Certified bond orders and spin densities of a seven-site cluster with 17 bonds in the Hubbard model

The seven sites have one orbital each, and the 17 bonds are 1–2–3–4–5–6, 1–5, 1–6, 1–7, 2–4, 2–6, 2–7, 3–5, 3–6, 3–7, 4–6, 4–7 and 5–7. The Hamiltonian is H = −t Σ hᵢⱼ + U Σ nᵢ↑nᵢ↓, where hᵢⱼ = Σσ (c†ᵢσ cⱼσ + h.c.) hops along a bond. Here t = 1 and U = 1, so energies are in units of t.

Consider the lowest state of this finite lattice model with seven electrons and total spin S = Sᶻ = 1/2, or the equal mixture if there are several. We bound its expectation values of 12 local operators X, such as h₃₄, Sᶻ₂, n₃↑n₃↓ and S₃·S₄. A bond's order is ⟨hᵢⱼ⟩/2.

Bounds are rounded outwards (lower ones down, upper ones up). Ratios and percentages come from the printed numbers.

The one-electron levels are −4.881, −0.365, 0 (twice), 1, 2 and 2.246, so seven free electrons leave an open shell, with three in the two orbitals at 0. A Lanczos vector of spin 1/2 over 1225 determinants shows that the lowest doublet has ⟨H⟩ ≤ −8.8196, against −8.7396 for the best determinant found, a correlation energy of 0.0800. So that doublet's ⟨X⟩ lies between the least and greatest values over all moments that obey its ceiling on ⟨H⟩, make ⟨A†B⟩ a positive semidefinite matrix, and have ⟨A†Z⟩ = 0 for Z = Σnᵢ − 7 and the total Sᶻ − 1/2 and S⁺. They are also invariant under the 16 permutations of the sites that preserve H. A and B run over 1, cᵢσ, nᵢ, nᵢ↑nᵢ↓, cᵢ↑cᵢ↓ and the spins Sᵢ and the families below, together with adjoints, spin-rotated images and i ↔ j.

level | added | moments | ⟨H⟩ ≥ | room under the ceiling | room/correlation energy | seconds for all X
1 | nᵢ↓cᵢ↑ on the 7 sites | 108 | −9.0221 | 0.2025 | 253% | 1.9
2 | Sᶻᵢcⱼ↑ + S⁻ᵢcⱼ↓ on the 17 bonds; Sᶻᵢcₖ↑ + S⁻ᵢcₖ↓ on the 4 pairs i, k two bonds apart | 383 | −8.8573 | 0.0377 | 47% | 12
3 | nᵢcⱼ↑ on the 17 bonds; c†ⱼ↓cᵢ↑cᵢ↓ on the 17 bonds; c†ᵢσ cⱼσ′ and cᵢσ cⱼσ′ on the 17 bonds | 1044 | −8.8259 | 0.0063 | 7.9% | 130
4 | stationarity conditions, ⟨[H, A†B]⟩ = 0, true of any eigenstate, for A and B of the form cᵢ↑ or nᵢ↓cᵢ↑ | 1044 | −8.8250 | 0.0054 | 6.8% | 98

Each end of each interval on ⟨X⟩ has its own verified certificate.

X | level 1 | level 2 | level 3 | level 4 | symmetry-averaged trial state
h₁₂ | [0.55, 0.86] | [0.665, 0.790] | [0.7057, 0.7562] | [0.7286, 0.7336] | 0.7324
h₂₃ | [0.31, 0.57] | [0.392, 0.500] | [0.4245, 0.4684] | [0.4459, 0.4491] | 0.4472
h₂₆ | [0.43, 0.72] | [0.546, 0.657] | [0.5846, 0.6279] | [0.6034, 0.6095] | 0.6074
h₃₄ | [0.61, 1.68] | [1.28, 1.57] | [1.3989, 1.5037] | [1.4382, 1.4593] | 1.4545
h₃₄ − h₂₃ | [0.10, 1.33] | [0.80, 1.17] | [0.9356, 1.0754] | [0.9905, 1.0126] | 1.0073
Sᶻ₁ | [−0.19, 0.25] | [−0.055, 0.059] | [−0.0282, 0.0130] | [−0.0124, −0.0023] | −0.0090
Sᶻ₂ | [0.004, 0.170] | [0.107, 0.139] | [0.1233, 0.1304] | [0.1247, 0.1283] | 0.1274
Sᶻ₃ | [−0.09, 0.19] | [−0.025, 0.035] | [−0.0082, 0.0090] | [−0.0020, 0.0035] | −0.0002
n₁↑n₁↓ | [0.10, 0.64] | [0.29, 0.50] | [0.3512, 0.4357] | [0.3878, 0.4016] | 0.3971
n₃↑n₃↓ | [0.023, 0.221] | [0.073, 0.143] | [0.0942, 0.1219] | [0.1065, 0.1113] | 0.1086
S₂·S₃ | [−0.46, 0.04] | [−0.037, −0.005] | [−0.0229, −0.0143] | [−0.0206, −0.0177] | −0.0185
S₃·S₄ | [−0.64, 0.64] | [−0.326, −0.179] | [−0.2704, −0.2172] | [−0.2463, −0.2361] | −0.2418

Level 1 proves that ⟨h₃₄⟩ > ⟨h₂₃⟩. Level 4 proves that the spin density on site 1 is negative. Subtracting level 4's intervals of h₃₄ and h₂₃ would give [0.9891, 1.0134], 1.10 times as wide as bounding the difference itself.

A worse trial state raises the ceiling. At level 3 the interval for h₂₃ then grows like this:

ceiling raised by | room | interval | width/√room
0 | 0.0063 | [0.4245, 0.4684] | 0.55
0.006 | 0.0123 | [0.4155, 0.4770] | 0.55
0.02 | 0.0263 | [0.4007, 0.4907] | 0.55
0.09 | 0.0963 | [0.3572, 0.5290] | 0.55

From the first row to the third, the width goes as the room to the power 0.50, near the ½ expected if the least energy at fixed ⟨X⟩ is quadratic in ⟨X⟩.